4-state Potts chain, with J₁, J₃ and J₄

Each site of an infinite chain has a colour s, which is a, b, c or d. The energy is the sum over i of w = J₁δ(sᵢ₋₁, sᵢ) + J₃δ(sᵢ₋₃, sᵢ) + J₄δ(sᵢ₋₄, sᵢ). Bound the least energy per site, E₀, over all sequences, for (J₁, J₃, J₄) = (−4, −1, 2), (2, −1, −3), (−3, 1, 2) and (−1, 3, −1).

The colours are equivalent, so after each step they are renamed in order of first appearance in the state. A sequence is a walk v → v′ on 15 states, the last four symbols, and w(x) is the cost of appending x. For any function u, u(v′) − u(v) telescopes, so E₀ ≥ min [w + u(v′) − u(v)] over all steps. Any cycle's mean cost is an upper bound, and the best u reaches the minimum mean cycle.

For (−4, −1, 2), no step is cheaper than appending b to abab, so E₀ ≥ −4 − 1 = −5. Howard's policy iteration chooses one step p from each state, at first the cheapest. It keeps the best cycle, reroutes the states that miss it, and solves u(v) = w − (cycle mean) + u(v′) along p. The next round takes the steps of least w + u(v′). The table gives each round's p, after rerouting, and its u.

v | w(a) | w(b) | w(c) | w(d) | p₁ | u₁ | p₂ | u₂
aaaa | −3 | 0 | 0 | 0 | a | 0 | b | 0
aaab | 1 | −4 | 0 | 0 | b | −4 | b | −13/4
aaba | −3 | 0 | 0 | 0 | a | −1 | a | −1/4
aabb | 1 | −4 | 0 | 0 | b | −3 | b | −5/2
aabc | 1 | 0 | −4 | 0 | c | −4 | c | −13/4
abaa | −2 | −1 | 0 | 0 | a | −1 | a | −1/2
abab | 2 | −5 | 0 | 0 | b | −3 | b | −9/4
abac | 2 | −1 | −4 | 0 | c | −4 | c | −13/4
abba | −2 | −1 | 0 | 0 | a | −2 | a | −5/4
abbb | 2 | −5 | 0 | 0 | b | −2 | b | −7/4
abbc | 2 | −1 | −4 | 0 | c | −4 | c | −13/4
abca | −2 | −1 | 0 | 0 | a | −2 | a | −5/4
abcb | 2 | −5 | 0 | 0 | b | −3 | b | −9/4
abcc | 2 | −1 | −4 | 0 | c | −3 | c | −5/2
abcd | 2 | −1 | 0 | −4 | d | −4 | d | −13/4

Gaps are relative to the full range of the energy per site, from the minimum to the maximum mean cycle, 21/4.
Round 1: repeating (a) gives E₀ ≤ −3. A worst step, aaaa → aaab, gives E₀ ≥ −4, a gap of 19%.
Round 2: repeating (aaaabbbb) gives E₀ ≤ −13/4. Take u = u₂. Then no excess Δ = w + u(v′) − u(v) + 13/4 is negative:

v | u | Δ(a) | Δ(b) | Δ(c) | Δ(d)
aaaa | 0 | 1/4 | 0 | 0 | 0
aaab | −13/4 | 29/4 | 0 | 13/4 | 13/4
aaba | −1/4 | 0 | 5/4 | 1/4 | 1/4
aabb | −5/2 | 11/2 | 0 | 5/2 | 5/2
aabc | −13/4 | 25/4 | 17/4 | 0 | 13/4
abaa | −1/2 | 0 | 3/2 | 1/2 | 1/2
abab | −9/4 | 21/4 | 0 | 9/4 | 9/4
abac | −13/4 | 25/4 | 17/4 | 0 | 13/4
abba | −5/4 | 0 | 13/4 | 5/4 | 5/4
abbb | −7/4 | 15/4 | 0 | 7/4 | 7/4
abbc | −13/4 | 21/4 | 21/4 | 0 | 13/4
abca | −5/4 | 0 | 9/4 | 9/4 | 5/4
abcb | −9/4 | 17/4 | 0 | 13/4 | 9/4
abcc | −5/2 | 9/2 | 7/2 | 0 | 5/2
abcd | −13/4 | 21/4 | 17/4 | 17/4 | 0

Δ vanishes along aaab → aabb → abbb → aaaa → aaab, which repeats (aaaabbbb), so E₀ = (3J₁ + J₃)/4 = −13/4. In all, 6 steps on 4 states lie on such cycles. The largest eigenvalue of their adjacency matrix is the root 1.3161 of x⁴ − 3, whose logarithm, 0.275, is the residual entropy per site. Now vary J₃ alone. As E₀ is concave, certificates at the crossings and limits (not shown) prove the whole table.

a ground state | E₀ | range
(a) | J₃ − 2 | J₃ ≤ −4/3
(aaaabbbb) | (J₃ − 12)/4 | −4/3 ≤ J₃ ≤ 4/3
(aaabbbccc) | −8/3 | J₃ ≥ 4/3

For (2, −1, −3), no step is cheaper than appending a to aaab, so E₀ ≥ −1 − 3 = −4.

v | w(a) | w(b) | w(c) | w(d) | p₁ | u₁ | p₂ | u₂
aaaa | −2 | 0 | 0 | 0 | b | 5 | b | 5
aaab | −4 | 2 | 0 | 0 | a | 2 | a | 2
aaba | −2 | 0 | 0 | 0 | b | 3 | b | 3
aabb | −4 | 2 | 0 | 0 | a | 4 | a | 4
aabc | −4 | 0 | 2 | 0 | a | 6 | a | 5
abaa | −1 | −1 | 0 | 0 | a | 4 | a | 4
abab | −3 | 1 | 0 | 0 | a | 0 | a | 0
abac | −3 | −1 | 2 | 0 | a | 3 | a | 3
abba | −1 | −1 | 0 | 0 | b | 5 | b | 5
abbb | −3 | 1 | 0 | 0 | a | 2 | a | 2
abbc | −3 | −1 | 2 | 0 | b | 5 | b | 5
abca | −1 | −1 | 0 | 0 | a | 7 | c | 6
abcb | −3 | 1 | 0 | 0 | c | 3 | c | 3
abcc | −3 | −1 | 2 | 0 | a | 5 | a | 5
abcd | −3 | −1 | 0 | 2 | c | 6 | c | 6

Gaps are relative to the full range, 13/3.
Round 1: repeating (ab) gives E₀ ≤ −3. The worst step, abca → abcb, gives E₀ ≥ 3 − 7 = −4, a gap of 23%.
Round 2: repeating (ab) gives E₀ ≤ −3. Take u = u₂. Then no excess Δ = w + u(v′) − u(v) + 3 is negative:

v | u | Δ(a) | Δ(b) | Δ(c) | Δ(d)
aaaa | 5 | 1 | 0 | 0 | 0
aaab | 2 | 0 | 7 | 6 | 6
aaba | 3 | 2 | 0 | 3 | 3
aabb | 4 | 0 | 3 | 4 | 4
aabc | 5 | 0 | 1 | 5 | 4
abaa | 4 | 0 | 3 | 4 | 4
abab | 0 | 0 | 8 | 6 | 6
abac | 3 | 0 | 5 | 7 | 6
abba | 5 | 1 | 0 | 3 | 3
abbb | 2 | 0 | 7 | 3 | 3
abbc | 5 | 0 | 0 | 4 | 3
abca | 6 | 1 | 2 | 0 | 3
abcb | 3 | 0 | 5 | 0 | 3
abcc | 5 | 0 | 2 | 2 | 3
abcd | 6 | 0 | 2 | 0 | 4

Δ vanishes along abab → abab, which repeats (ab), so E₀ = J₄ = −3. The only other such cycles, (abac) and (abcd), share no state with it or each other, so there is no residual entropy. Now vary J₄ alone.

a ground state | E₀ | range
(ab) | J₄ | J₄ ≤ −1
(abc) | −1 | J₄ ≥ −1

For (−3, 1, 2), no step is cheaper than appending b to aaab, so E₀ ≥ −3.

v | w(a) | w(b) | w(c) | w(d) | p₁ | u₁ | p₂ | u₂ | p₃ | u₃
aaaa | 0 | 0 | 0 | 0 | a | 0 | b | 0 | b | 0
aaab | 3 | −3 | 0 | 0 | b | −8 | b | −3/2 | b | −2
aaba | 0 | 0 | 0 | 0 | a | −3 | c | 0 | c | 0
aabb | 3 | −3 | 0 | 0 | b | −5 | c | 0 | b | −1
aabc | 3 | 0 | −3 | 0 | c | −8 | c | −3/2 | c | −2
abaa | −1 | 1 | 0 | 0 | a | −3 | c | 0 | c | 0
abab | 2 | −2 | 0 | 0 | b | −5 | c | 0 | b | 0
abac | 2 | 1 | −3 | 0 | c | −8 | c | −3/2 | c | −2
abba | −1 | 1 | 0 | 0 | a | −6 | c | 0 | c | 0
abbb | 2 | −2 | 0 | 0 | b | −2 | c | 0 | b | 0
abbc | 2 | 1 | −3 | 0 | c | −8 | c | −3/2 | c | −2
abca | −1 | 1 | 0 | 0 | a | −6 | d | 0 | d | 0
abcb | 2 | −2 | 0 | 0 | b | −5 | d | 0 | b | 0
abcc | 2 | 1 | −3 | 0 | c | −5 | d | 0 | c | −1
abcd | 2 | 1 | 0 | −3 | d | −8 | d | −3/2 | d | −2

Gaps are relative to the full range, 4.
Round 1: repeating (a) gives E₀ ≤ 0. A worst step, aaaa → aaab, gives E₀ ≥ −8, a gap of 200%.
Round 2: repeating (aabbcc) gives E₀ ≤ −3/2. A worst step, aabb → abbb, gives E₀ ≥ −3, a gap of 38%.
Round 3: repeating (aaaabbbb) gives E₀ ≤ −2. Take u = u₃. Then no excess Δ = w + u(v′) − u(v) + 2 is negative:

v | u | Δ(a) | Δ(b) | Δ(c) | Δ(d)
aaaa | 0 | 2 | 0 | 0 | 0
aaab | −2 | 7 | 0 | 2 | 2
aaba | 0 | 2 | 2 | 0 | 0
aabb | −1 | 6 | 0 | 1 | 1
aabc | −2 | 7 | 4 | 0 | 2
abaa | 0 | 1 | 3 | 0 | 0
abab | 0 | 4 | 0 | 0 | 0
abac | −2 | 6 | 5 | 0 | 2
abba | 0 | 0 | 3 | 0 | 0
abbb | 0 | 2 | 0 | 0 | 0
abbc | −2 | 4 | 5 | 0 | 2
abca | 0 | 0 | 3 | 2 | 0
abcb | 0 | 2 | 0 | 2 | 0
abcc | −1 | 3 | 4 | 0 | 1
abcd | −2 | 4 | 5 | 4 | 0

Δ vanishes along aaab → aabb → abbb → aaab, which repeats (aaabbbccc), so E₀ = 2J₁/3 = −2. Other cycles, such as (aaaabbbb), have no excess either. In all, 8 steps on 4 states lie on such cycles. The largest eigenvalue of their adjacency matrix is the root 1.5747 of x³ − x² + x − 3, whose logarithm, 0.454, is the residual entropy per site. Now vary J₃ alone.

a ground state | E₀ | range
(a) | J₃ − 1 | J₃ ≤ −5/3
(aaaabbbb) | (J₃ − 9)/4 | −5/3 ≤ J₃ ≤ 1
(aaabbbccc) | −2 | J₃ ≥ 1

For (−1, 3, −1), no step is cheaper than appending a to abaa, so E₀ ≥ −1 − 1 = −2.

v | w(a) | w(b) | w(c) | w(d) | p₁ | u₁
aaaa | 1 | 0 | 0 | 0 | b | 1
aaab | 2 | −1 | 0 | 0 | b | 0
aaba | 1 | 0 | 0 | 0 | a | 1
aabb | 2 | −1 | 0 | 0 | b | 0
aabc | 2 | 0 | −1 | 0 | c | 0
abaa | −2 | 3 | 0 | 0 | a | −1
abab | −1 | 2 | 0 | 0 | c | 1
abac | −1 | 3 | −1 | 0 | c | 0
abba | −2 | 3 | 0 | 0 | a | −1
abbb | −1 | 2 | 0 | 0 | a | 0
abbc | −1 | 3 | −1 | 0 | c | 0
abca | −2 | 3 | 0 | 0 | a | −1
abcb | −1 | 2 | 0 | 0 | a | 0
abcc | −1 | 3 | −1 | 0 | a | 0
abcd | −1 | 3 | 0 | −1 | d | 0

Round 1: repeating (aaabbb) gives E₀ ≤ −1. Take u = u₁. Then no excess Δ = w + u(v′) − u(v) + 1 is negative:

v | u | Δ(a) | Δ(b) | Δ(c) | Δ(d)
aaaa | 1 | 2 | 0 | 0 | 0
aaab | 0 | 4 | 0 | 1 | 1
aaba | 1 | 0 | 1 | 0 | 0
aabb | 0 | 2 | 0 | 1 | 1
aabc | 0 | 2 | 1 | 0 | 1
abaa | −1 | 0 | 4 | 2 | 2
abab | 1 | 0 | 1 | 0 | 0
abac | 0 | 0 | 3 | 0 | 1
abba | −1 | 0 | 6 | 2 | 2
abbb | 0 | 0 | 4 | 1 | 1
abbc | 0 | 0 | 5 | 0 | 1
abca | −1 | 0 | 4 | 2 | 2
abcb | 0 | 0 | 2 | 2 | 1
abcc | 0 | 0 | 3 | 0 | 1
abcd | 0 | 0 | 3 | 1 | 0

Δ vanishes along abab → abab, which repeats (ab), so E₀ = J₄ = −1. The only other such cycles, (abac), (abcd), (aaabbb) and (aabccabbc), share no state with it or each other, so there is no residual entropy. Now vary J₄ alone.

a ground state | E₀ | range
(ab) | J₄ | J₄ ≤ −1
(aaabbb) | (J₄ − 2)/3 | −1 ≤ J₄ ≤ 0
(aaabbbccc) | −2/3 | J₄ ≥ 0